Driven Jaynes–Cummings model with a Stark term and a Kerr term: bounds on ⟨σz⟩

A doublet (σz = ±1, σ₊ = σ₋† = |↑⟩⟨↓|) couples to an untruncated oscillator a. In units of a's quantum,
H = a†a + 0.5σz + 0.1σz a†a + 0.05a†²a² + 0.2(aσ₊ + a†σ₋) + 0.25(σ₊ + σ₋).
Enclose ⟨σz⟩ in the lowest of the states that H connects to |0,↓⟩ (no quanta).

Bounds are rounded outwards (lower ones down, upper ones up), and pivots are rounded down. Widths come from the printed numbers.

aσ₊ annihilates |0,↓⟩, and σ₊ and a†σ₋ alternately generate |0,↓⟩, |0,↑⟩, |1,↓⟩, |1,↑⟩, |2,↓⟩, …. In this chain d(n) = ⟨n|H|n⟩ and β(n) = ⟨n−1|H|n⟩², counting sites from 0.
|j,↓⟩: d(2j) = j − 0.5 − 0.1j + 0.05j(j−1) = 0.05j² + 0.85j − 0.5, β(2j) = 0.04j.
|j,↑⟩: d(2j+1) = j + 0.5 + 0.1j + 0.05j(j−1) = 0.05j² + 1.05j + 0.5, β(2j+1) = 0.0625.
Thus d = −0.5, 0.5, 0.4, 1.6, 1.4, 2.8, 2.5, 4.1, … and β = 0, 0.0625, 0.04, 0.0625, 0.08, 0.0625, 0.12, 0.0625, ….

The lowest state is a trial state for H + εσz, whose lowest level therefore obeys E(ε) ≤ E(0) + ε⟨σz⟩. So E(0) is needed from above, and E(±ε) from below. The state ψ = (20, −5, 1) has Σψ² = 426 and Σdψ² = −200 + 12.5 + 0.4 = −187.1, and the links subtract 2(100√0.0625 + 5√0.04) ≥ 52, so ⟨H⟩ ≤ (−187.1 − 52)/426 ≤ −0.5612. Its own value of σz, (−400 + 25 − 1)/426 ≈ −0.883, is no bound.

For ε = 0.05, d(2j) = 0.05j² + 0.85j − 0.55 and d(2j+1) = 0.05j² + 1.05j + 0.55. For any weight q > 0, a link can lower the energy by at most qψ(n)² + (β/q)ψ(n−1)², by a completed square. So H ≥ diag R, with R(n) = d(n) − q(n) − β(n+1)/q(n+1) and q(0) = 0. The weights q(2j) = 0.8j and q(2j+1) = 2 give
R(2j) = 0.05j² + 0.85j − 0.55 − 0.8j − 0.03125 = 0.05j² + 0.05j − 0.58125,
R(2j+1) = 0.05j² + 1.05j + 0.55 − 2 − 0.05 = 0.05j² + 1.05j − 1.5.
Beyond site 3, R(n) ≥ R(4) = −0.28125 ≥ x = −0.6063, so there the pivots of H − x, eliminated inwards by p(n) = d(n) − x − β(n+1)/p(n+1), are at least q(n). From q(4) = 1.6, rounding down:
p(3): 2.2563 − 0.08/1.6 → 2.2063
p(2): 0.9563 − 0.0625/2.2063 → 0.9279
p(1): 1.1563 − 0.04/0.9279 → 1.1131
p(0): 0.0563 − 0.0625/1.1131 → 0.0001
All are positive, so E(0.05) ≥ −0.6063.

For ε = −0.05, d(2j) = 0.05j² + 0.85j − 0.45 and d(2j+1) = 0.05j² + 1.05j + 0.45. The same q gives R(2j) = 0.05j² + 0.05j − 0.48125 and R(2j+1) = 0.05j² + 1.05j − 1.6. Beyond site 3, R(n) ≥ R(4) = −0.18125 ≥ x = −0.5177, and from q(4) = 1.6:
p(3): 2.0677 − 0.08/1.6 → 2.0177
p(2): 0.9677 − 0.0625/2.0177 → 0.9367
p(1): 0.9677 − 0.04/0.9367 → 0.9249
p(0): 0.0677 − 0.0625/0.9249 → 0.0001
So E(−0.05) ≥ −0.5177.

Hence ⟨σz⟩ ≥ (−0.6063 + 0.5612)/0.05 = −0.902 and ⟨σz⟩ ≤ (−0.5612 + 0.5177)/0.05 = −0.87. With more digits in the energies:
last site kept | ε | lower | upper | width/range of σz
1 | ±0.1 | −0.93 | −0.09 | 0.42
1 | ±0.01 | −1.17 | −0.60 | 0.29
1 | ±0.001 | −3.65 | 1.88 | 2.8
3 | ±0.1 | −0.904 | −0.863 | 0.021
3 | ±0.01 | −0.8887 | −0.8843 | 0.0022
3 | ±0.001 | −0.8886 | −0.8845 | 0.0021
5 | ±0.1 | −0.904 | −0.863 | 0.021
5 | ±0.01 | −0.8886 | −0.8845 | 0.0021
5 | ±0.001 | −0.88677 | −0.88636 | 2.1e-4

The curvature −E″(0) ≈ 0.39 adds about 0.39|ε| to the width at small ε, while errors in the energies are divided by |ε|. From the row with last site 5 and ε = ±0.001, −0.88677 ≤ ⟨σz⟩ ≤ −0.88636.